A lower bound from overlapping impurity models for an open chain of 15 sites in the attractive Hubbard model

The 15 sites have one orbital each, and the 14 bonds are 1–2–…–15. The Hamiltonian is H = −t Σ hᵢⱼ + U Σ nᵢ↑nᵢ↓, where hᵢⱼ = Σσ (c†ᵢσ cⱼσ + h.c.) hops along a bond. Here t = 1 and U = −3, so energies are in units of t.

We bound E₀, the lowest energy of this finite lattice model with 13 electrons, by writing H as small impurity models plus free electrons.

Bounds are rounded outwards (lower ones down, upper ones up, after a tiny safety margin that can shift even round values). Gaps and their percentages come from the printed numbers.

The one-electron levels are ±1.962, ±1.848, ±1.663, ±1.414, ±1.111, ±0.765, ±0.390 and 0, so 13 free electrons leave an open shell, with one in the orbital at −0.390. The best determinant found gives −27.009 and a matrix-product state of bond dimension 320 gives E₀ ≤ −28.728. The difference, 1.719, serves as the correlation energy.

Let P be the spin-summed density matrix of free electrons at a temperature τ. For τ = 1, the best of seven tried for single sites, the chemical potential is −0.39 and the occupations, each rounded from its full value, are 1.66, 1.62, 1.56, 1.47, 1.35, 1.19, 1.00, 0.81, 0.63, 0.48, 0.36, 0.28, 0.23, 0.19 and 0.17. In P, site i is tied to just one other orbital, its bath fᵢ ∝ Σ Pᵢⱼcⱼ over j ≠ i. Since −3n↑n↓ = −1.5(n − 1)² − 1.5(n − 1), we take from H, for each site, the two-orbital piece −1.5(nᵢ − 1)² − vΣσ(c†ᵢσfᵢσ + h.c.) + a(nᵢ − 1) + b(Σσ f†ᵢσfᵢσ − 1), with fᵢ normalized. What remains has no interaction, and the lowest energies of all the parts add up to a lower bound, although the fᵢ overlap. A piece's lowest energy is taken over all electron numbers. Below, fᵢ is row i of 100P, rounded and without its smallest entries, for the first of the equivalent sites; v, a and b are tuned; and the slack is the piece's mean in the symmetry-averaged trial state less its bound.

sites | fᵢ ∝ | v | a | b | energy ≥ | slack
1, 15 | 42c₂ + 3c₃ − 3c₄ | 0.48 | 0.32 | 0.18 | −2.0001 | 0.059
2, 14 | 42c₁ + 40c₃ + 3c₄ − 2c₅ | 0.61 | 0.22 | 0.24 | −2.1826 | 0.094
3, 13 | 40c₂ + 40c₄ + 3c₁ + 3c₅ − 2c₆ | 0.6 | 0.35 | 0.31 | −2.1670 | 0.116
4, 12 | 40c₃ + 40c₅ − 3c₁ + 3c₂ + 3c₆ − 2c₇ | 0.58 | 0.26 | 0.23 | −2.1325 | 0.151
5, 11 | 40c₄ + 40c₆ + 3c₃ + 3c₇ − 2c₂ − 2c₈ | 0.64 | 0.27 | 0.23 | −2.2352 | 0.132
6, 10 | 40c₅ + 40c₇ + 3c₄ + 3c₈ − 2c₃ − 2c₉ | 0.57 | 0.3 | 0.26 | −2.1166 | 0.168
7, 9 | 40c₆ + 40c₈ + 3c₅ + 3c₉ − 2c₄ − 2c₁₀ | 0.63 | 0.27 | 0.23 | −2.2181 | 0.130
8 | 40c₇ + 40c₉ + 3c₆ + 3c₁₀ − 2c₅ − 2c₁₁ | 0.58 | 0.31 | 0.27 | −2.1333 | 0.172

The 15 pieces add up to at least −32.2375. H's one-body matrix less theirs has eigenvalues e = −1.037, −0.975, −0.870, −0.711, −0.551, −0.454 (twice), −0.452, −0.443, −0.425, −0.423, −0.395, −0.326, −0.233 and −0.170, and the remainder is Σ e(n − 1) over those orbitals, plus (U/2)(13 − 15) = 3. With 13 electrons Σ e(n − 1) is at least −1.731, so E₀ ≥ 3 − 1.731 − 32.2375 = −30.9685. The 15 pieces' slacks add up to 1.872, which is 84% of the 2.2405 between this and the upper bound.

With P unrounded, τ sets how far the baths reach. A piece can also be a bond with its baths (orthogonalized to it and each other), any one-body terms and tuned shares of U. Each bound is found and verified in about 0.2 s for sites and 0.6 s for bonds, and gaps are shares of the correlation energy.

τ | neighbours' share of Σ Pᵢⱼ², i ≠ j | E₀ ≥ from 15 sites | gap | E₀ ≥ from 14 bonds | gap
0.1 | 86% | −32.247 | 205% | −31.058 | 136%
0.2 | 89% | −31.904 | 185% | −30.780 | 119%
0.3 | 92% | −31.556 | 165% | −30.447 | 100%
0.5 | 96% | −31.134 | 140% | −29.971 | 72%
0.7 | 98% | −30.974 | 131% | −29.737 | 59%
1 | 99% | −30.921 | 128% | −29.713 | 57%
2 | 99.9% | −30.995 | 132% | −29.873 | 67%

At τ = 1, the 13 connected triples with their baths (up to six orbitals, 19 s) give E₀ ≥ −29.439, a gap of 41%. Without baths, the bounds and gaps are −37.417 (505%) for sites, −34.151 (315%) for bonds, −30.878 (125%) for triples and −29.885 (67%) for connected sets of four. At best, −29.439 ≤ E₀ ≤ −28.728. At other U, the best of those temperatures give:

U | best determinant | E₀ ≤ | τ | E₀ ≥ from sites | gap | τ | E₀ ≥ from bonds | gap
−0.5 | −19.325 | −19.388 | 0.1 | −19.781 | 624% | 0.2 | −19.572 | 292%
−1 | −20.743 | −20.993 | 0.2 | −21.819 | 330% | 0.3 | −21.395 | 161%
−2 | −23.660 | −24.604 | 0.7 | −26.222 | 171% | 0.7 | −25.296 | 73%
−4 | −31.240 | −33.293 | 2 | −35.950 | 129% | 1 | −34.549 | 61%
−8 | −52.404 | −54.186 | 2 | −58.200 | 225% | 2 | −56.908 | 153%